Completing the square for H₆⁵⁺ as a piece of the simple cubic lattice

Nuclei 1–6, each of charge 1, are fixed at (0,1,1), (1,0,0), (1,1,0), (1,1,1), (1,2,0) and (2,1,1), in units of 1.5. An electron in ℝ³, at distances r₁, …, r₆ from them, has H = −½Δ − 1/r₁ − … − 1/r₆ in atomic units. We bound its ground energy E from below by an inequality that holds point by point.

Bounds are rounded outwards (lower ones down, upper ones up). Gaps, and the percentages of them closed, come from the printed numbers.

For any real vector field F, ‖∇ψ + Fψ‖² ≥ 0 shows that E is at least the infimum of W = V + ½div F − ½|F|², V being H's potential. With unit vectors uᵢ pointing away from the nuclei, div uᵢ = 2/rᵢ. So F = u₁ + u₂ + u₃ + u₄ + u₅ + u₆ cancels V exactly, but reaches |F| = 6 far away and proves only E ≥ −18.

The point group D₂d makes the sites within {1,2,5,6} and {3,4} equivalent. The distances are
site | to 1 | to 2 | to 3 | to 4 | to 5 | to 6
1 | 0 | 2.60 | 2.12 | 1.5 | 2.60 | 3
3 | 2.12 | 1.5 | 0 | 1.5 | 1.5 | 2.12

Keep those cusps but let F = Σ fᵢuᵢ weaken with tᵢ = rᵢ/(rᵢ + 1.5). Then V + ½div F = Σ [(fᵢ − Zᵢ)/rᵢ + ½uᵢ·∇fᵢ], Zᵢ being the charges. Tuning the coefficients, and then searching among round ones nearby, gives
f₁ = 1 − 2t₁ − 3.5t₁² − t₁t₃ + 1.5t₁t₄ + t₁t₆,
f₃ = 1 − 2t₃ − 0.5t₃² + t₃(t₁+t₆) + 1.5t₃(t₂+t₅) + 3.5t₃t₄,
and the others by symmetry. Far away every t is 1, so Σ fᵢ = 4×(−3) + 2×7 = 2 and W = −2. At some nearer points, in floating point, with W from the two rounded columns before it:
point | all tᵢ | all fᵢ | V + ½div F | ½F² | W
centroid | 0.53 0.53 0.33 0.33 0.53 0.53 | −0.66 −0.66 1.55 1.55 −0.66 −0.66 | −3.630 | 0.000 | −3.630
midway 1–4 | 0.33 0.60 0.53 0.33 0.60 0.60 | 0.14 −0.82 1.86 1.76 −0.82 −1.28 | −3.106 | 0.360 | −3.466
midway 1–3 | 0.41 0.55 0.41 0.41 0.55 0.61 | −0.09 −0.74 1.80 1.78 −0.74 −1.16 | −3.207 | 0.406 | −3.613
midway 1–2 | 0.46 0.46 0.46 0.46 0.62 0.62 | −0.28 −0.28 1.98 1.98 −1.18 −1.18 | −2.896 | 0.755 | −3.651
1.5 beyond 1, seen from the centroid | 0.50 0.72 0.70 0.66 0.72 0.75 | −0.36 −1.46 3.37 3.28 −1.46 −1.85 | −1.445 | 1.521 | −2.966
At a nucleus W stays finite, but can depend on the direction of approach: −3.21 ± 0.22 at 1 and −3.36 ± 0.11 at 3. The lowest value that a search finds is −3.693, at the distances 2.7, 1.5, 0.68, 1.8, 1.7, 1.8 from the nuclei. Points prove nothing between them, so interval arithmetic covers space, up to symmetry, with about 100000 boxes, and proves W ≥ −3.7 in all of them and beyond. Hence E ≥ −3.7.

W is concave in the coefficients, so tuning them is a convex problem. The proved floors below come from unrounded coefficients, tuned with a penalty on their size and a margin far away to spare boxes; the last column is the optimum without those, on sample points and uncertified. If ten million boxes give no proof, the penalty is raised, and the table counts only the last try. Gaps are measured from the top of −3.5794 ≤ E ≤ −3.5779, which 17 Sturmian shells give in 1.4 s.
terms in fᵢ | coefficients | E ≥ | gap/(−E) | boxes | time | optimum
tᵢ | 2 | −5.14 | 44% | 2000 | 0.4 s | −5.12
up to tᵢ² | 4 | −4.71 | 32% | 30000 | 0.3 s | −4.67
up to tᵢ⁴ | 8 | −3.97 | 11% | 30000 | 0.3 s | −3.95
up to tᵢ², tᵢtⱼ | 11 | −3.636 | 1.6% | 1000000 | 4.7 s | −3.634
up to tᵢ³, tᵢtⱼ | 13 | −3.626 | 1.3% | 700000 | 3.5 s | −3.623
up to tᵢ⁴, tᵢtⱼ, tᵢ²tⱼ, tᵢtⱼ² | 29 | −3.608 | 0.84% | 3000000 | 13 s | −3.590

From the optimum −4.67, two more powers of tᵢ close 66% of the gap, and the products tᵢtⱼ instead close 95%. Leaving out one product and its symmetric partners lowers the optimum −3.634 to −3.671 for t₁t₄ (1.5 apart), −3.669 for t₁t₃ (2.12 apart) and −3.654 for t₃t₄ (1.5 apart), but widens the fourth row's optimal gap by under a fifth for t₁t₂ (2.60 apart) or t₁t₆ (3 apart).